The magnetization curve of the spin-(½, ½, 1, ½, ½) Heisenberg chain of bow ties

Each cell n ∈ ℤ has spins aₙ, bₙ, cₙ, dₙ and fₙ of lengths ½, ½, 1, ½ and ½ (ħ = 1), and

H = H₀ − h Sᶻ_total, with H₀ = Σₙ [aₙ·cₙ + bₙ·cₙ + cₙ·dₙ + cₙ·fₙ + aₙ·bₙ + dₙ·fₙ + 0.25 (dₙ·aₙ₊₁ + fₙ·bₙ₊₁)].

Bound M, the ground state's Sᶻ per cell, for h ≥ 0.

Bounds on energies, M and h are rounded outwards (lower ones down, upper ones up). Widths come from the printed bounds.

Let e(h) be the ground-state energy per cell. At h = 1.75, the translates of

K = a₂·c₂ + b₂·c₂ + c₁·d₁ + c₁·f₁ + a₂·b₂ + d₁·f₁ + 0.25 d₁·a₂ + 0.25 f₁·b₂ − 1.75 aᶻ₂ − 1.75 bᶻ₂ − 0.875 cᶻ₁ − 0.875 cᶻ₂ − 1.75 dᶻ₁ − 1.75 fᶻ₁

add up to H. The lowest sectors of K begin at −4.219 for total Sᶻ = 0 (36 states), −4.2692 for 1 (30), −4.257 for 2 (17) and −3.485 for 3 (6). So e(1.75) ≥ −4.270.

Below, L ≤ e comes in the same way from clusters of up to nine spins, with the best added operator that cancels between translates. These are separate certificates, which are not printed, and L(1.75) = −4.1877 improves on the bound from K. A matrix-product state with ⟨H₀⟩ ≤ ε and magnetization m (both rounded safely) gives e ≤ U = ε − hm, rounded up. Reversing all spins shows that M ≥ 0 for h > 0. A ground state at h is a trial state at h′, so (h′ − h)M ≤ U(h) − L(h′), and the best h′ on each side gives the last column. A cluster certificate proves M = 3 for h > 3.089.

h | ε | m | U | L | proved M
0 | −2.6384 | 0 | −2.6384 | −2.69 | within ±0.36
0.25 | −2.5507 | 0.5888 | −2.6979 | −2.728 | 0.03 to 0.98
0.5 | −2.4359 | 1 | −2.9359 | −2.9409 | 0.83 to 1.01
0.75 | −2.4359 | 1 | −3.1859 | −3.1892 | 0.980 to 1.002
1 | −2.4359 | 1 | −3.4359 | −3.4384 | 0.990 to 1.003
1.25 | −2.4359 | 1 | −3.6859 | −3.6879 | 0.993 to 1.004
1.5 | −2.4359 | 1 | −3.9359 | −3.9377 | 0.995 to 1.008
1.75 | −2.4359 | 1 | −4.1859 | −4.1877 | 0.996 to 1.093
2 | −1.6467 | 1.4004 | −4.4475 | −4.459 | 1.03 to 1.89
2.25 | −0.417 | 2 | −4.917 | −4.919 | 1.83 to 2.01
2.5 | −0.417 | 2 | −5.417 | −5.4185 | 1.992 to 2.006
2.75 | −0.417 | 2 | −5.917 | −5.9184 | 1.996 to 2.024
3 | 0.0356 | 2.151 | −6.4174 | −6.4229 | 1.99 to 2.84
3.25 | 2.625 | 3 | −7.125 | −7.125 | 3

The trial energy −2.4359 − h exceeds L(0.5) by at most 0.005 and L(1.75) by at most 0.0018, so 1 − 0.005/(h − 0.5) ≤ M ≤ 1 + 0.0018/(1.75 − h) in between. For 0.8125 ≤ h ≤ 1.4375, this keeps M within 0.984 to 1.006, where 1 is 1/3 of saturation. The trial state at h = 0.5 has, averaged over n, ⟨aᶻₙ⟩ = 0.362, ⟨bᶻₙ⟩ = 0.362, ⟨cᶻₙ⟩ = −0.450, ⟨dᶻₙ⟩ = 0.362, ⟨fᶻₙ⟩ = 0.362, ⟨aₙ·cₙ⟩ = −0.748, ⟨bₙ·cₙ⟩ = −0.748, ⟨cₙ·dₙ⟩ = −0.748, ⟨cₙ·fₙ⟩ = −0.748, ⟨aₙ·bₙ⟩ = 0.250, ⟨dₙ·fₙ⟩ = 0.250, ⟨dₙ·aₙ₊₁⟩ = 0.114 and ⟨fₙ·bₙ₊₁⟩ = 0.114.

The trial energy −0.417 − 2h exceeds L(2.25) by at most 0.002 and L(2.75) by at most 0.0014, so 2 − 0.002/(h − 2.25) ≤ M ≤ 2 + 0.0014/(2.75 − h) in between. For 2.375 ≤ h ≤ 2.625, this keeps M within 1.984 to 2.012, where 2 is 2/3 of saturation. The trial state at h = 2.25 has, averaged over n, ⟨aᶻₙ⟩ = 0.412, ⟨bᶻₙ⟩ = 0.412, ⟨cᶻₙ⟩ = 0.351, ⟨dᶻₙ⟩ = 0.412, ⟨fᶻₙ⟩ = 0.412, ⟨aₙ·cₙ⟩ = −0.249, ⟨bₙ·cₙ⟩ = −0.249, ⟨cₙ·dₙ⟩ = −0.249, ⟨cₙ·fₙ⟩ = −0.249, ⟨aₙ·bₙ⟩ = 0.250, ⟨dₙ·fₙ⟩ = 0.250, ⟨dₙ·aₙ₊₁⟩ = 0.157 and ⟨fₙ·bₙ₊₁⟩ = 0.157.

At h = 1.25, the rows 0.75 and 1.75 give (−3.1892 + 3.6859)/0.5 ≤ M ≤ (−3.6859 + 4.1877)/0.5. That interval depends on the cluster (a run of sites in the order a₁, b₁, c₁, d₁, f₁, a₂, …) as follows.

best of up to three clusters of each length, by the sum of both L | L(0.75) | L(1.75) | M(1.25) | width, as a part of saturation | time
c₁…c₂ | −3.664 | −4.27 | 0.04 to 1.17 | 38% | 0.2 s
a₁…b₂ | −3.1911 | −4.2 | 0.989 to 1.029 | 1.3% | 0.3 s
a₁…c₂ | −3.1908 | −4.1879 | 0.990 to 1.004 | 0.47% | 2 s
first table (up to 9 spins) | −3.1892 | −4.1877 | 0.993 to 1.004 | 0.37% | 7 s

The rounded table can't prove an exactly flat plateau, but it limits how wide one can be. A state of magnetization M has ⟨H₀⟩ ≥ L + hM for every row of the first table. To be a ground state it must lie at or below every trial energy, which is possible only between the fields listed here for chosen values of M.

M | ⟨H₀⟩ ≥ | lowest h | highest h
0 | −2.69 | 0 | (−2.5507 + 2.69)/0.5888 ≤ 0.24
1 | −2.4377 | (−2.4377 + 2.5507)/(1 − 0.5888) ≥ 0.27 | (−1.6467 + 2.4377)/(1.4004 − 1) ≤ 1.98
2 | −0.4184 | (−0.4184 + 1.6467)/(2 − 1.4004) ≥ 2.04 | (0.0356 + 0.4184)/(2.151 − 2) ≤ 3.01